14 s and d bosons between the U(5), O(6) and SU(3) limits: the lowest L = 0 level

In the interacting boson model of a nucleus, 14 bosons occupy one s and five d states. With n_d the number of d bosons, d̃_m = (−1)^m d_(−m) and T_k = [d† × d̃] coupled to rank k,
H = 110 n_d − Q·Q − 2 T₃·T₃, Q = d†s + s†d̃ − 0.4 (√7/2) T₂,
in units of the quadrupole strength. Bound E, the lowest energy with angular momentum L = 0.

After allowing for any numerical error, bounds are rounded outwards (lower ones down, upper ones up), and gaps come from the printed numbers. In the pair matrices, diagonal elements are rounded down, and the others away from zero.

Q = 0.6 Q′ + 0.4 Q″ mixes generators of O(6) and SU(3), so Q·Q = 0.6 Q′·Q′ + 0.4 Q″·Q″ − 0.42 T₂·T₂. In the labels σ of O(6) and τ of O(5), Q′·Q′ = σ(σ + 4) − τ(τ + 3), while Q″·Q″ = C/2 − 3L(L + 1)/8 with the SU(3) Casimir C = λ² + μ² + λμ + 3λ + 3μ, and T₂·T₂ = [4n_d(n_d + 5) − 4τ(τ + 3) + L(L + 1)]/14. Also T₃·T₃ = τ(τ + 3)/2 − L(L + 1)/10. So at L = 0, H = f − 0.6 σ(σ + 4) − 0.2 C, with f = 110.6 n_d + 0.12 n_d² − 0.52 τ(τ + 3), and E is at least the sum of the parts' minima. This L allows τ = 0, 3, 6, 9, 12 with n_d = τ, τ + 2, …, and f is least at n_d = 0, τ = 0. With σ ≤ 14 and C ≤ 28·31 (at λ = 28, μ = 0), E ≥ 0 − 151.2 − 173.6 ≥ −324.80. The first two parts both conserve τ, and together are tridiagonal in n_d, since σ(σ + 4) = 14·18 − P†P with P = d̃·d̃ − s². At τ = 0 the diagonal is (−42, 155.68, 363.92, 582.72, 812.08, 1052, 1302.48, 1563.52) and the off-diagonal −0.6·(√1820, √3696, √4860, √4928, √3900, √2160, √476), with no eigenvalue below −45.32. Next, τ = 3 has none below 234.25, τ = 6 none below 519.26 and τ = 9 none below 808.41, nor does the remaining τ. So E ≥ −45.32 − 173.6 ≥ −218.92.

H is also a sum over 91 pairs, once one-body terms are shared among 13 partners. On the pair states (s², d²) of spin 0, (sd, d²) of spin 2 and d² of spin 4, the pair Hamiltonian, rounded so that its lowest eigenvalues can only fall, is [−0.7693, −4.4722; −4.4722, 21.3353], [5.763, 1.4967; 1.4967, 13.2153] and 15.7353, with lowest eigenvalues ≥ −1.6399, 5.4736 and 15.7353. So E ≥ 91·(−1.6399) ≥ −149.24. Fixing ⟨L·L⟩ = 0 gives −111.73. That optimum is no state, since its unrounded moments give ⟨|d†s − s†d̃|²⟩ ≈ −13 and ⟨T₃·T₃⟩ ≈ −1.9.

Squares of one-body operators can't be negative, so they can be subtracted from H first, as can any multiple of L·L, which vanishes in this sector. The best choice, rounded, is O₁†·O₁ + 6.4222 T₃·T₃ + 1.46396 L·L, with O₁ = −0.3167 d†s + 2.1792 s†d̃ + 0.3507 (√7/2) T₂. The pair matrices become [−0.8464, −1.3857; −1.3857, 52.9562], [−0.8739, 0.2747; 0.2747, 8.3175] and −0.8821, with lowest eigenvalues ≥ −0.8821, −0.8822 and −0.8821. So E ≥ 91·(−0.8822) ≥ −80.29. Unrounded, the bound is −80.27. Reoptimized, it falls to −97.23 without the squares of rank 2 and −80.28 without T₃·T₃, while any other one kind can be left out to these digits.

The lowest L = 0 states of the three symmetry limits, and diagonalization (588 states), give upper bounds. The relaxations' moments are uncertified.
source | bound on E | ⟨n_d⟩ | ⟨n_d²⟩ | ⟨Q·Q⟩ | ⟨T₃·T₃⟩
U(5) vibrator | ≤ −69.99 | 0 | 0 | 70.00 | 0
O(6) γ-soft rotor | ≤ 409.65 | 6.07 | 40.73 | 257.69 | 0.00
SU(3) rotor | ≤ 684.44 | 8.99 | 84.12 | 286.95 | 8.63
diagonalization | ≤ −80.20 | 0.11 | 0.24 | 92.80 | 0.002
with squares (20 ms) | ≥ −80.27 | 0.12 | 0.24 | 93.12 | 0.00
pairs and L·L (10 ms) | ≥ −111.73 | 0.32 | 4.51 | 151.04 | −1.93
So −80.27 ≤ E ≤ −80.20, with the lower bound from the unrounded squares, which aren't printed. Relative to the quadrupole energy 92.80, the gaps are 264% for the separate Casimirs, 149% for the tridiagonal bound, 34% for pairs with ⟨L·L⟩ fixed and 0.075% with squares.

Two lower bounds and the upper bound, for even L up to 8:
L | tridiagonal | with squares | E ≤
0 | −218.92 | −80.27 | −80.20
2 | −124.15 | −69.68 | 2.69
4 | −25.62 | −44.89 | 89.65
6 | 76.61 | −5.89 | 180.67
8 | 182.48 | 47.30 | 275.69
E(2) − E(0) lies between 10.52 and 82.96, and the ratio [E(4) − E(0)]/[E(2) − E(0)] between 0.65 and 16.15.